Ground-state bootstrap of a soft mode with two components

On the whole of ℝ², with ħ = 1, H = ½(p_x² + p_y²) + V and
  V = −0.5(x² + y²) + (x² + y²)² + 0.5x − 0.5x².
Bound the ground energy E₀ on both sides.

Bounds, including derived ones, are rounded outwards (lower ones down, upper ones up). Widths and growth factors come from the printed numbers, and keep two significant digits.

Expanded, V = x⁴ + 2x²y² + y⁴ − x² − 0.5y² + 0.5x. The ground state is invariant under y → −y. The partial derivatives of V are
  V_x = 4x³ + 4xy² − 2x + 0.5
  V_y = 4x²y + 4y³ − y
Stationarity, ⟨[H, O]⟩ = 0, gives
  O = xp_x: ⟨p_x²⟩ = 4⟨x⁴⟩ + 4⟨x²y²⟩ − 2⟨x²⟩ + 0.5⟨x⟩
  O = yp_y: ⟨p_y²⟩ = 4⟨x²y²⟩ + 4⟨y⁴⟩ − ⟨y²⟩
  O = p_x: 4⟨x³⟩ + 4⟨xy²⟩ − 2⟨x⟩ + 0.5 = 0
So E₀ = ⟨ε⟩, with ε = 3x⁴ + 6x²y² + 3y⁴ − 2x² − y² + 0.75x.

Every state has ⟨O†O⟩ ≥ 0, and the ground state also has ⟨O†[H, O]⟩ ≥ 0, as O cannot lower its energy. For O = ∂_x + W, with a polynomial W, these are ⟨P⟩ ≥ 0 and ⟨N⟩ ≥ 0, where
  P = xV_x + W² − W_x, N = ½V_xx − 2WV_x + 0.5|∇W|², and likewise in the other variables.

From below:
  O = ∂_x + 0.4 + x − 0.4x² − 0.4y²: P₁ = 4.16x⁴ + 4.32x²y² + 0.16y⁴ − 0.8x³ − 0.8xy² − 1.32x² − 0.32y² + 2.1x − 0.84
  O = ∂_y + 1.5y: P₂ = 4x²y² + 4y⁴ + 1.25y² − 1.5
  ε − 0.5P₁ − 0.5P₂ = 0.92x⁴ + 1.84x²y² + 0.92y⁴ + 0.4x³ + 0.4xy² − 1.34x² − 1.465y² − 0.3x + 1.17
This equals 0.57 + vᵀGv, where the positive pivots of G's Gaussian elimination show that it is a sum of squares:
  v = (x² + y², x, 1), G = [0.92, 0.2, −0.7325; 0.2, 0.125, −0.15; −0.7325, −0.15, 0.6], pivots ≈ 0.92, 0.082, 0.016
Hence E₀ ≥ 0.57.

From above:
  O = ∂_x + 2.4x + 0.1y²: N₃ = −0.8x³y² − 0.8xy⁴ − 19.2x⁴ − 19.2x²y² + 0.4xy² + 15.6x² + 1.92y² − 2.4x + 1.88
  O = ∂_y + 2.6y − 0.1xy: N₄ = 0.8x³y² + 0.8xy⁴ − 20.8x²y² − 20.8y⁴ − 0.2xy² + 2.005x² + 11.205y² − 0.26x + 2.88
  −ε − 0.2N₃ − 0.2N₄ + 0.1V_x = 0.84x⁴ + 2x²y² + 1.16y⁴ + 0.4x³ + 0.36xy² − 1.521x² − 1.625y² − 0.418x − 0.902
This equals −1.7 + 0.3x²y² + vᵀGv:
  v = (y², x², x, 1), G = [1.16, 0.85, 0.18, −0.8125; 0.85, 0.84, 0.2, −0.8; 0.18, 0.2, 0.079, −0.209; −0.8125, −0.8, −0.209, 0.798], pivots ≈ 1.2, 0.22, 0.030, 0.024
Hence E₀ ≤ 1.7.

Give weight 1 to x and y and weight 2 to each momentum. Both conditions, for all O up to a total weight, and stationarity, for products of two such O, form a semidefinite program in the moments. Its least and greatest ⟨H⟩ bound E₀, and its duals are checked exactly. The width between the bounds is relative to the zero-point energy, E₀ − min V ≈ 1.63.

constraints | free moments | lower | upper | width | seconds
⟨V⟩ with position moments only | 8 | −0.6307 | none | — | 0.02
weight 2, without ⟨O†[H, O]⟩ ≥ 0 | 7 | 0.62 | none | — | 0.03
weight 2 (8 operators) | 9 | 0.62 | 1.52 | 0.55 | 0.05
weight 3 (16 operators) | 19 | 0.9918 | 1.066 | 0.046 | 0.09
weight 4 (30 operators) | 29 | 0.999131 | 0.99973 | 3.7×10⁻⁴ | 0.2
weight 5 (50 operators) | 47 | 0.99914367 | 0.99914415 | 2.9×10⁻⁷ | 0.8

Trial states give E₀ ≤ 1.011 (Hartree product) and E₀ ≤ 0.99914373 (44 oscillator states a variable). The bootstrap's upper bound passes the first at weight 4.

With constraints left out at weight 4, each bound's distance from the opposite end of the best interval, [0.99914367, 0.99914373], grows by the factor in brackets:

restriction | lower | upper
momenta appear in no product | 0.981 (×1400) | 1.51 (×870)
no product of two momenta | 0.99887 (×22) | 1.0006 (×2.5)
⟨O†O⟩ only without momenta | 0.77 (×18000) | 1.065 (×110)
⟨O†[H, O]⟩ ≥ 0 only to weight 3, stationarity kept | 0.9935 (×440) | 1.065 (×110)
no O of weight 4 acts on y | 0.9965 (×210) | 1.040 (×70)

The same constraints bound other means. The further columns are uncertified.

mean of | certified at weight 4 | a loose optimum at weight 2, without ⟨O†[H, O]⟩ ≥ 0 | Hartree product state
x | [−0.21095, −0.21031] | −0.11 | −0.21
x² | [0.35734, 0.35800] | 0.46 | 0.35
y² | [0.27834, 0.27875] | 0.34 | 0.27
x²y² | [0.08827, 0.08858] | 0.079 | 0.096
x⁴ | [0.32775, 0.32817] | 0.30 | 0.32
p_x² | [0.84445, 0.84529] | 0.56 | 0.85

The covariance of x² and y² is in [−0.01153, −0.01088], so they are anticorrelated. O = y + 0.05xy − 0.08x²y − 0.08y³ has zero mean, ⟨O[H, O]⟩ ≤ 0.4067 and ⟨O²⟩ ≥ 0.2287, so E₁ − E₀ ≤ 1.779 (diagonalization gives 1.558). The harmonic approximation min V + ½Σω, with min V ≈ −0.631 and ω ≈ 1.27, 2.42, gives 1.214, which is provably too high.